When does the well r e^(−r) + 12r e^(−3r) first bind in the s wave? Pointwise and averaged bounds

Take H = −∇² − g v(r) (ħ = 1, mass ½) in the continuum in three dimensions, with v(r) = r e^(−r) + 12r e^(−3r). Bound states with ℓ = 0 appear at g = g₁, g₂, …. Write the radial function at zero energy as f/r, and bound g₁ by iterating from f₀ = 1 − e^(−2r). Compare the start 1 − e^(−3r), and the case of v multiplied by e^(−r).

Bounds are rounded outwards (lower ones down, upper ones up), and Temple's parameter ρ is rounded down. Errors and gaps come from the printed numbers.

Let h = Gf be the bounded solution of −h″ = v f with h(0) = 0. G has a positive kernel and eigenvalues 1/gⱼ, so g₁ lies between the extremes of f/Gf for any positive f (Collatz–Wielandt). Put fₙ₊₁ = Gfₙ.

v f₀ = r e^(−r) + 11r e^(−3r) − 12r e^(−5r)
f₁ = 8852/3375 − (2 + r)e^(−r) − (22/27 + 11r/9)e^(−3r) + (24/125 + 12r/25)e^(−5r)
f₀/f₁ has its minimum 1/(8852/3375) = 3375/8852 ≈ 0.38127 at r = ∞, and has its maximum, from the slopes, 2/(392/225) = 225/196 ≈ 1.1480 at r = 0.
v f₁ = 8852r e^(−r)/3375 − (2r + r²)e^(−2r) + 35408r e^(−3r)/1125 − (670r/27 + 119r²/9)e^(−4r) − (10784r/1125 + 1064r²/75)e^(−6r) + (288r/125 + 144r²/25)e^(−8r)
f₂ = 2130493/388800 − (17704/3375 + 8852r/3375)e^(−r) + (7/8 + r + r²/4)e^(−2r) − (70816/30375 + 35408r/10125)e^(−3r) + (3751/3456 + 1027r/432 + 119r²/144)e^(−4r) + (4691/30375 + 5356r/10125 + 266r²/675)e^(−6r) − (279/16000 + 81r/1000 + 9r²/100)e^(−8r)
f₁/f₂ has its minimum (8852/3375)/(2130493/388800) = 5098752/10652465 ≈ 0.47865 at r = ∞, and has its maximum, from the slopes, (392/225)/(198719/64800) = 112896/198719 ≈ 0.56812 at r = 0. Then f₃ and f₄ are found in the same way, but not written out.

G is symmetric, so aᵢ₊ⱼ = ∫₀^∞ v fᵢ fⱼ dr depends only on i + j, and each aₖ/aₖ₊₁ is a Rayleigh quotient above g₁.
a₀ = 1 + 10/9 − 23/25 + 12/49 = 15832/11025 ≈ 1.436009
a₁ = 12902761/4860000 ≈ 2.654889, a₀/a₁ ≈ 0.5408923
a₂ ≈ 5.1545923, a₁/a₂ ≈ 0.5150532
a₃ ≈ 10.106533, a₂/a₃ ≈ 0.5100258
a₄ ≈ 19.855491, a₃/a₄ ≈ 0.5090044

Temple's inequality needs a number ρ ≤ g₂. Here Tr G = ∫ r v dr = 26/9 ≈ 2.8889, so g₁ ≤ a₁/a₂ ≤ 0.5151 gives g₂ ≥ 1/(26/9 − 1/0.5151) ≥ 1.05. With ρ = 1.05, g₁ ≥ (ρaₖ₊₁ − aₖ)/(ρaₖ₊₂ − aₖ₊₁) if the numerator is positive, and k = 0 gives about 1.35162/2.75743. The row for fₙ gives the extremes of fₙ₋₁/fₙ, and then Temple's lower and Rayleigh's upper bound from the unrounded moments up to a₂ₙ, each pair with its relative gap.

iterate | least ratio | greatest | gap/g₁ | Temple | Rayleigh | gap/g₁
f₁ | 0.381 | 1.148 | 151% | 0.490 | 0.5151 | 4.9%
f₂ | 0.478 | 0.569 | 18% | 0.50804 | 0.50901 | 0.19%
f₃ | 0.5020 | 0.520 | 3.5% | 0.508708 | 0.508750 | 0.0083%
f₄ | 0.5073 | 0.5109 | 0.71% | 0.5087371 | 0.50873896 | 0.00037%

A validated node count gives 0.508738459 < g₁ < 0.508738460, and g₂ ≈ 2.442. Measured from the middle of that interval, the last step divided the least ratio's error by 4.7 and Rayleigh's by 23. Knowing g₂ ≥ 2.44 would raise Temple's bound at f₂ to 0.5087351, and cut its error from 0.14% to 0.00066%.

Starting instead from f₀ = 1 − e^(−3r):
v f₀ = r e^(−r) + 12r e^(−3r) − r e^(−4r) − 12r e^(−6r)
f₁ = 791/288 − (2 + r)e^(−r) − (8/9 + 4r/3)e^(−3r) + (1/32 + r/16)e^(−4r) + (1/9 + r/3)e^(−6r)
f₀/f₁ has its minimum 1/(791/288) = 288/791 ≈ 0.36410 at r = ∞, and has its maximum, from the slopes, 3/(31/16) = 48/31 ≈ 1.5484 at r = 0. Then f₂ is found in the same way, but not written out.
a₀ = 1 + 4/3 − 1/8 − 2/3 + 1/49 + 4/27 = 18101/10584 ≈ 1.710223
a₁ ≈ 3.036269, a₀/a₁ ≈ 0.5632646
a₂ ≈ 5.851317, a₁/a₂ ≈ 0.5189035
So a₁/a₂ gives g₁ ≤ 0.519, an error of 2.0% instead of 1.3%, and f₁/f₂ lies between 0.472 and 0.590, a gap of 23% instead of 18%.

For v multiplied by e^(−r), from f₀ = 1 − e^(−2r):
v f₀ = r e^(−2r) + 11r e^(−4r) − 12r e^(−6r)
f₁ = 139/288 − (1/4 + r/4)e^(−2r) − (11/32 + 11r/16)e^(−4r) + (1/9 + r/3)e^(−6r)
f₀/f₁ has its minimum 1/(139/288) = 288/139 ≈ 2.0719 at r = ∞, and has its maximum, from the slopes, 2/(29/48) = 96/29 ≈ 3.3103 at r = 0.
v f₁ = 139r e^(−2r)/288 + (133r/24 − r²/4)e^(−4r) − (107r/32 + 59r²/16)e^(−6r) − (289r/72 + 95r²/12)e^(−8r) + (4r/3 + 4r²)e^(−10r)
f₂ = 30099791/138240000 − (139/1152 + 139r/1152)e^(−2r) − (257/1536 + 127r/384 − r²/64)e^(−4r) + (83/1728 + 557r/3456 + 59r²/576)e^(−6r) + (2011/73728 + 287r/2304 + 95r²/768)e^(−8r) − (19/3750 + 11r/375 + r²/25)e^(−10r)
f₁/f₂ has its minimum (139/288)/(30099791/138240000) = 66720000/30099791 ≈ 2.2166 at r = ∞, and has its maximum, from the slopes, (29/48)/(898103/3456000) = 2088000/898103 ≈ 2.3249 at r = 0.
a₀ = 1/4 + 5/8 − 23/36 + 3/16 = 61/144 ≈ 0.4236111
a₁ = 860849/4608000 ≈ 0.1868162, a₀/a₁ = 1952000/860849 ≈ 2.267529
a₂ ≈ 0.08279826, a₁/a₂ ≈ 2.256282
a₃ ≈ 0.03672569, a₂/a₃ ≈ 2.254505
a₄ ≈ 0.01629210, a₃/a₄ ≈ 2.254202
Tr G = 5/8 = 0.625 and g₁ ≤ a₁/a₂ ≤ 2.257 allow ρ = 5.49. Temple's quotient at f₂ is about 0.118826/0.0527179, so the moments give 2.25399 ≤ g₁ ≤ 2.254203, while f₁/f₂ lies between 2.216 and 2.325. These gaps are 0.0094% and 4.8% of the node count's g₁ ≈ 2.254.